Casimir bounds for Mn₇ as a 7-site fragment of the face-centred cubic lattice

All 7 sites are Mn²⁺ (s = 5/2). H = Σ J Sᵢ·Sⱼ over 10 bonds (model values, cm⁻¹):
J = 4 on 1–2, 2–3, 3–4, 3–5, 4–5
J = 1 on 4–6, 4–7, 5–6, 5–7, 6–7
Bound E₀, the lowest of its 279,936 energies, by splitting H into solvable pieces.

Bounds are rounded outwards (lower ones down, upper ones up). Gaps, the slack and its shares come from the printed numbers.

If H is a sum of pieces, E₀ is at least the sum of their lowest eigenvalues. S(A) sums the spins on the sites A, so S(A)² = Σ s(s+1) + 2Σ Sᵢ·Sⱼ. Two such spins of sizes a and b, coupled to c (written a ⊗ b → c), have S(A)·S(B) = [c(c+1) − a(a+1) − b(b+1)]/2. Images are under the 4 symmetries generated by (6 7) and (4 5).

Minimizing each bond, E₀ ≥ −5×4×(5/2)×(5/2 + 1) − 5×(5/2)×(5/2 + 1) = −218.75. That would need S₄·S(3,5,6,7) = −4×8.75 = −35, below its minimum −27.5.

A star is a site with some of its neighbours. A linear program shares the couplings among stars:
  S₄·S(3,5,6) ≥ −(5/2)×(15/2 + 1) = −21.25; likewise S₄·S(3,5,7), S₅·S(3,4,6) and S₅·S(3,4,7)
  4 S₂·S(1,3) ≥ −4×(5/2)×(5 + 1) = −60
  2 S₃·S(4,5) ≥ −2×(5/2)×(5 + 1) = −30
  S₆·S₇ ≥ −(5/2)×(5/2 + 1) = −8.75
Pairs in several pieces get their full J: 2 + 2×1 = 4 on 3–4; 4×1 = 4 on 4–5 (and pairs equivalent by symmetry). So E₀ ≥ −4×21.25 − 60 − 30 − 8.75 = −183.75. No weights do better: ⟨Sᵢ·Sⱼ⟩ = −8.75 on 1–2, 6–7; −6.25 on 2–3, 4–6, 4–7, 5–6, 5–7; −7.5 on 3–4, 3–5, 4–5 obeys all such inequalities at this energy. But it makes S(4,5,6,7)² = 35 + 2×(−7.5 − 4×6.25 − 8.75) = −47.5, below its minimum 0.

Adding triangles and tetrahedra:
  0.5 S(4,5,6,7)² ≥ 0
  4 S₂·S(1,3) ≥ −4×(5/2)×(5 + 1) = −60
  S₃·S(4,5) ≥ −(5/2)×(5 + 1) = −15
  1.5 S(3,4,5)² ≥ 1.5×(1/2)×(3/2) = 1.125
Pairs in several pieces get their full J: 3 + 1 = 4 on 3–4, 4–5. Subtract the squares' s(s+1) terms, 6.5×8.75 = 56.875. So E₀ ≥ −60 − 15 + 1.125 − 56.875 = −130.75. Bicliques such as S(4,5)·S(3,6,7) gain nothing.

S(A)², S(B)² and S(A)·S(B) commute, so mixed pieces are solvable too, bonded or not:
  S(6,7)·S(3,4,5) + (1/12) S(6,7)² + 2 S(3,4,5)² is least at 3 ⊗ 1/2 → 5/2: (−2) + (1/12)×12 + 2×(3/4) = 1/2
  4 S₂·S(1,3) ≥ −4×(5/2)×(5 + 1) = −60
  −S₃·S(6,7) + (5/12) S(6,7)² is least at 5/2 ⊗ 3 → 11/2: −(15/2) + (5/12)×12 = −5/2
Pairs in several pieces get their full J: 1 − 1 = 0 on 3–6; 5/6 + 1/6 = 1 on 6–7. Subtract the squares' s(s+1) terms, 7×(35/4) = 245/4. So E₀ ≥ 1/2 − 60 − 5/2 − 245/4 = −493/4.

Any state's mean energy bounds E₀ from above. A collinear state with 2, 4, 5 down frustrates 4–5, 6–7 and gives −4×25 − 4×6.25 + 6.25 + 25 = −93.75. In a coupled state Sᵢ acts as gᵢS(A) (projection theorem), with g = 1 at first. Joining A to B adds the energy K times the product S(A)·S(B), where K = Σ J gᵢgⱼ over the bonds between them:
  Align S(1,3) to 5: g = 1/2.
  S₆ with S₇, 5/2 ⊗ 5/2 → 0: product (0 − 8.75 − 8.75)/2 = −8.75, K = 1, energy −8.75.
  S₄ with S₅, 5/2 ⊗ 5/2 → 2: product (6 − 8.75 − 8.75)/2 = −5.75, K = 4, energy −23; g scales by 1/2 and 1/2.
  S(1,3) with S(4,5), 5 ⊗ 2 → 3: product (12 − 30 − 6)/2 = −12, K = 2×4×(1/2)×(1/2) = 2, energy −24; g scales by (30 − 12)/12 = 3/2 and −1/2.
  S(1,3,4,5) with S₂, 3 ⊗ 5/2 → 1/2: product (0.75 − 12 − 8.75)/2 = −10, K = 2×4×(3/4) = 6, energy −60.
So E₀ ≤ −8.75 − 23 − 24 − 60 = −115.75, with S = 1/2 carried by S(1…5).

method | certified E₀ | relative gap to −118.39
10 bonds | ≥ −218.75 | 85%
+ 35 stars | ≥ −183.75 | 55%
+ 6 triangles and tetrahedra | ≥ −130.75 | 10%
+ 6 bicliques | ≥ −130.75 | 10%
3 pieces as above | ≥ −123.25 | 4.1%
SDP, ⟨O†O⟩ ≥ 0 for O linear in the spins (12 moments, <0.1 s) | ≥ −137.09 | 16%
SDP, O quadratic (111 moments, <0.1 s) | ≥ −118.83 | 0.37%
collinear | ≤ −93.75 | 21%
coupled | ≤ −115.75 | 2.2%
matrix-product state (20 multiplets kept, S = 3/2, 1 s) | ≤ −118.39 | 0

Uncertified ⟨Sᵢ·Sⱼ⟩, averaged over images, in the matrix-product state (coupled state in brackets): −7.85 (−7.50) on 1–2, −6.85 (−7.50) on 2–3, −4.53 (−3.00) on 3–4, −2.75 (−5.75) on 4–5, −1.66 (0.00) on 4–6, −5.75 (−8.75) on 6–7. The last split's slack, −118.39 + 123.25 = 4.86, divides among its pieces by how far their means in that state (from unrounded correlations) exceed their minima:
piece | mean | minimum | share with images
S(6,7)·S(3,4,5) + (1/12) S(6,7)² + 2 S(3,4,5)² | 3.67 | 0.5 | 65%
4 S₂·S(1,3) | −58.8 | −60 | 25%
−S₃·S(6,7) + (5/12) S(6,7)² | −2.03 | −2.5 | 10%